The Jordan–Wigner solution of the transverse-field Ising model on an open chain of four sites

Each site has a spin ½ with Pauli matrices X, Y, Z, and a string is a product of these. Enclose the lowest eigenvalue E₀ of
  (a) H = 2X₁X₂ + 2X₂X₃ − X₃X₄ − 2Z₁ − Z₂ − Z₃ − 2Z₄
  (b) H = −X₁X₂ − X₂X₃ − X₃X₄ − 2Z₁ − 2Z₂ − 2Z₃ − 2Z₄
  (c) H = −X₁X₂ + 2X₂X₃ − X₃X₄ − 2Z₁ − 3Z₂ − 3Z₃ − 2Z₄

Bounds, including intermediate ones, are rounded outwards (lower ones down, upper ones up). Percentages come from the rounded numbers as printed.

(a) Let aⱼ = Z₁⋯Zⱼ₋₁Xⱼ and bⱼ = Z₁⋯Zⱼ₋₁Yⱼ, which all anticommute and square to 1. Then X₁X₂ = ia₂b₁, X₂X₃ = ia₃b₂, X₃X₄ = ia₄b₃, Z₁ = −ia₁b₁, Z₂ = −ia₂b₂, Z₃ = −ia₃b₃, Z₄ = −ia₄b₄. So H = Σ Mⱼₖ iaⱼbₖ. Rotating the a's and the b's separately makes M diagonal, so the levels are Σ ±ε over its singular values ε.

Here M = [[2, 0, 0, 0], [2, 1, 0, 0], [0, 2, 1, 0], [0, 0, −1, 2]] and MMᵀ = [[4, 4, 0, 0], [4, 5, 2, 0], [0, 2, 5, −1], [0, 0, −1, 5]], with characteristic polynomial x⁴ − 19x³ + 114x² − 220x + 16 = (x − 4)(x³ − 15x² + 54x − 4). Its roots x = ε² give
  ε² = 4, so ε = 2
  0.27 < ε < 0.28, where x³ − 15x² + 54x − 4 goes from about −0.14 to 0.14
  2.4 < ε < 2.41, where it goes from about 0.48 to −0.44
  3.02 < ε < 3.03, where it goes from about −0.57 to 1.3
The lowest level is at least −0.28 − 2 − 2.41 − 3.03 = −7.72 and at most −7.690.

So −7.720 ≤ E₀ ≤ −7.690, and the gap 2ε to the next level is at least 0.54. The term-by-term bound, −11, is 42% deeper than this lower bound.

(b) Here M = [[2, 0, 0, 0], [−1, 2, 0, 0], [0, −1, 2, 0], [0, 0, −1, 2]] and MMᵀ = [[4, −2, 0, 0], [−2, 5, −2, 0], [0, −2, 5, −2], [0, 0, −2, 5]], with characteristic polynomial x⁴ − 19x³ + 123x² − 313x + 256. Its roots x = ε² give
  1.25 < ε < 1.26, where it goes from about 0.71 to −0.58
  1.83 < ε < 1.84, where it goes from about −0.57 to 0.22
  2.43 < ε < 2.44, where it goes from about 0.35 to −0.85
  2.85 < ε < 2.86, where it goes from about −0.47 to 3.6
The lowest level is at least −1.26 − 1.84 − 2.44 − 2.86 = −8.4 and at most −8.360.

So −8.400 ≤ E₀ ≤ −8.360, and the gap 2ε to the next level is at least 2.5. The term-by-term bound, −11, is 31% deeper than this lower bound.

(c) Here M = [[2, 0, 0, 0], [−1, 3, 0, 0], [0, 2, 3, 0], [0, 0, −1, 2]] and MMᵀ = [[4, −2, 0, 0], [−2, 10, 6, 0], [0, 6, 13, −3], [0, 0, −3, 5]], with characteristic polynomial x⁴ − 32x³ + 308x² − 1108x + 1296 = (x − 4)(x³ − 28x² + 196x − 324). Its roots x = ε² give
  1.55 < ε < 1.56, where x³ − 28x² + 196x − 324 goes from about −0.86 to 1.6
  2.71 < ε < 2.72, where it goes from about 1.4 to −1.6
  4.26 < ε < 4.27, where it goes from about −12 to 2.7
  ε² = 4, so ε = 2
The lowest level is at least −1.56 − 2 − 2.72 − 4.27 = −10.55 and at most −10.520.

So −10.550 ≤ E₀ ≤ −10.520, and the gap 2ε to the next level is at least 3.1. The term-by-term bound, −14, is 33% deeper than this lower bound.